Error bounds on the C3–C8 π bond order in benzocyclobutadiene

Benzocyclobutadiene, C₈H₆, has the SMILES C1=Cc2ccccc12, whose order numbers its heavy atoms. It is held planar, with these (y, z) in Å and their images under y → −y: C1 (0.68, 2.12), C3 (−0.71, 0.60), C4 (−1.45, −0.55), C5 (−0.69, −1.77). Hydrogens lie on the outer bisectors, with C–H = 1.09 Å. Ĥ is the Coulomb Hamiltonian of 8 π electrons (46 more are frozen) in 8 orbitals: π₁² π₂² π₃² π₄² of Hartree–Fock (RHF) in cc-pVDZ, and the 4 virtual π combinations closest to the STO-3G space. Its rounded integrals define a finite-basis problem, not the continuum one. Energies are in mEh, with totals counted from E(RHF) = −306.358 Eh. The Fock levels are π₁ −528 (22% each on C3 and C8), π₂ −416 (23% each on C5 and C6), π₃ −342 (32% each on C4 and C7), π₄ −270, π₅ 174 (23% each on C1 and C2), π₆ 255 (30% each on C4 and C7), π₇ 319 (24% each on C5 and C6) and π₈ 495 (20% each on C3 and C8). Percentages are uncertified weights of orbitals on atoms and, below, of vectors in excitations i → a of the RHF determinant (only the largest are listed).

ψ is the lowest of 900 ¹A₁ states (in C₂v), and A is the C3–C8 π bond order, ½(u†v + v†u) summed over spin, for their atomic p_x orbitals u and v. Operators are projected on these states. Atomic orbitals are the valence STO-3G functions, projected on the active orbitals and Löwdin-orthogonalized. Enclose ⟨A⟩ in ψ from the means E, a and standard deviations σ, Δ of Ĥ, A in trial states φ: the normalized Møller–Plesset wavefunctions through a given order. A sharp floor under the second level may be used. Bounds are rounded outwards. Widths are taken from the printed bounds; other table entries, intermediate steps and diagnostics use unrounded values.

As an exception, ratios quoted in the text come from the printed numbers. Bounds on sin θ are rounded up, and the worst-case cos θ down.

The one-electron matrix of A has the rounded eigenvalues −0.5, 0 (×6), 0.5. Filling the unrounded ones from either end with 4 pairs gives A₋ = −1 ≤ A ≤ A₊ = 1. Shell by shell, RHF gives 2×0.2174 (π₁) + 2×0.0095 (π₂) − 2×0.1182 (π₃) + 2×0.1401 (π₄) ≈ 0.498. The determinant's Δ² = 2×0.170² (π₁ → π₆) + 2×0.154² (π₃ → π₈) + 2×0.136² (π₄ → π₆) + 2×0.127² (π₃ → π₅) + 2×0.0724² (π₃ → π₇) + 2×0.0356² (π₂ → π₆) ≈ 0.433², and its σ² = 271² is 11% π₂ π₄ → π₅ π₇, 6.9% π₃² → π₆² and 6.7% π₃ π₄ → π₅ π₆. The second ¹A₁ level (35% π₃ → π₅), rounded down, is β = 135. A verified Cholesky factorization of Ĥ − β plus a rank-one term proves that only ψ lies below it (this step needs the whole matrix, and is not timed below).

Write ψ = φ cos θ + χ sin θ, with χ ⊥ φ. Any admixture of levels above β adds to the spread of φ's energy, so (Temple, Eckart) tan θ ≤ σ/(β − E), which for order 1 is 122.9/(135 + 75.3): at worst, sin θ = 0.505 and cos θ = 0.8631. If B ⪰ 0 has mean b in φ, Cauchy–Schwarz gives ⟨B⟩ ≥ ⟨ψ|B|φ⟩²/b ≥ (b cos θ − Δ sin θ)²/b for a positive bracket (Weinhold). Here a = 0.489 and Δ = 0.4510. For B = A + 1 the bracket is 1.489×0.8631 − 0.4510×0.505 = 1.057, so ⟨A⟩ ≥ −1 + 1.057²/1.489 ≈ −0.25. For B = 1 − A the bracket is 0.511×0.8631 − 0.4510×0.505 = 0.213, so ⟨A⟩ ≤ 1 − 0.213²/0.511 ≈ 0.92.

The same steps for each trial state, with the milliseconds taken to find it, give:
φ | dimension | ms | E | σ | a | Δ | sin θ ≤ | lower | upper
RHF | 1 | <0.1 | 0.0 | 271 | 0.498 | 0.433 | 0.896 | −0.95 | A₊
order 1 | 83 | 0.7 | −75.3 | 123 | 0.489 | 0.451 | 0.505 | −0.25 | 0.92
order 2 | 613 | 1 | −90.7 | 69.8 | 0.477 | 0.467 | 0.296 | 0.09 | 0.75
order 3 | 893 | 2 | −95.3 | 42.0 | 0.466 | 0.478 | 0.180 | 0.25 | 0.64
order 4 | 900 | 2 | −96.9 | 25.3 | 0.460 | 0.485 | 0.109 | 0.33 | 0.57
order 6 | 900 | 3 | −97.6 | 8.90 | 0.454 | 0.491 | 0.0383 | 0.414 | 0.492
order 8 | 900 | 4 | −97.7 | 2.97 | 0.453 | 0.492 | 0.0128 | 0.440 | 0.466

The RHF value, 0.4978, is first excluded by order 6, and order 8 proves that correlation in this space lowers ⟨A⟩ by 0.031 to 0.058. The width at order 8 is 59% of 0.0444, the distance from RHF's 0.4978 to the uncertified true 0.4534.

Diagonalization (uncertified) gives E₀ = −97.69 and ⟨A⟩ = 0.4534, and locates the slack. For some of the trial states, the table compares the bound on sin θ that an exact E₀ would allow with the true value, and then shows what the error χ is made of and how much it changes ⟨A⟩:
φ | E − E₀ | Eckart's √((E − E₀)/(β − E₀)) | true sin θ | χ | unsigned cosine of χ and (A − a)φ | linear term, sin 2θ ⟨χ, Aφ⟩ | ⟨A⟩ − a
order 1 | 22 | 0.32 | 0.19 | 77% doubles | 0.16 | −0.027 | −0.036
order 2 | 7.0 | 0.18 | 0.11 | 65% doubles | 0.20 | −0.021 | −0.024
order 3 | 2.4 | 0.11 | 0.064 | 58% doubles | 0.20 | −0.012 | −0.013
order 4 | 0.80 | 0.059 | 0.037 | 53% doubles | 0.17 | −0.0060 | −0.0064
order 6 | 0.091 | 0.020 | 0.013 | 50% doubles | 0.058 | −0.00071 | −0.00076

At order 2, the bound on sin θ is 2.7 times the truth: it allows for an error only 233 above E₀, while the root-mean-square excitation is 635. For order 2, (A − a)φ is 87% singles and χ mainly doubles, and taking the two as parallel overstates the linear term 5.0-fold.

With order 8's sin θ ≤ 0.0128, the same quantity at some other places (* averaged over equivalent places) is bounded too:
place | range | RHF | a | Δ | lower | upper
C1–C2 | [−1, 1] | 0.949 | 0.872 | 0.406 | 0.861 | 0.883
C2–C3* | [−1, 1] | 0.157 | 0.165 | 0.281 | 0.157 | 0.173
C3–C4* | [−1, 1] | 0.79 | 0.753 | 0.325 | 0.744 | 0.762
C4–C5* | [−1, 1] | 0.501 | 0.464 | 0.388 | 0.453 | 0.474
C5–C6 | [−1, 1] | 0.798 | 0.757 | 0.430 | 0.745 | 0.768

This proves the order C2–C3 < {C3–C8, C4–C5} < {C3–C4, C5–C6} < C1–C2.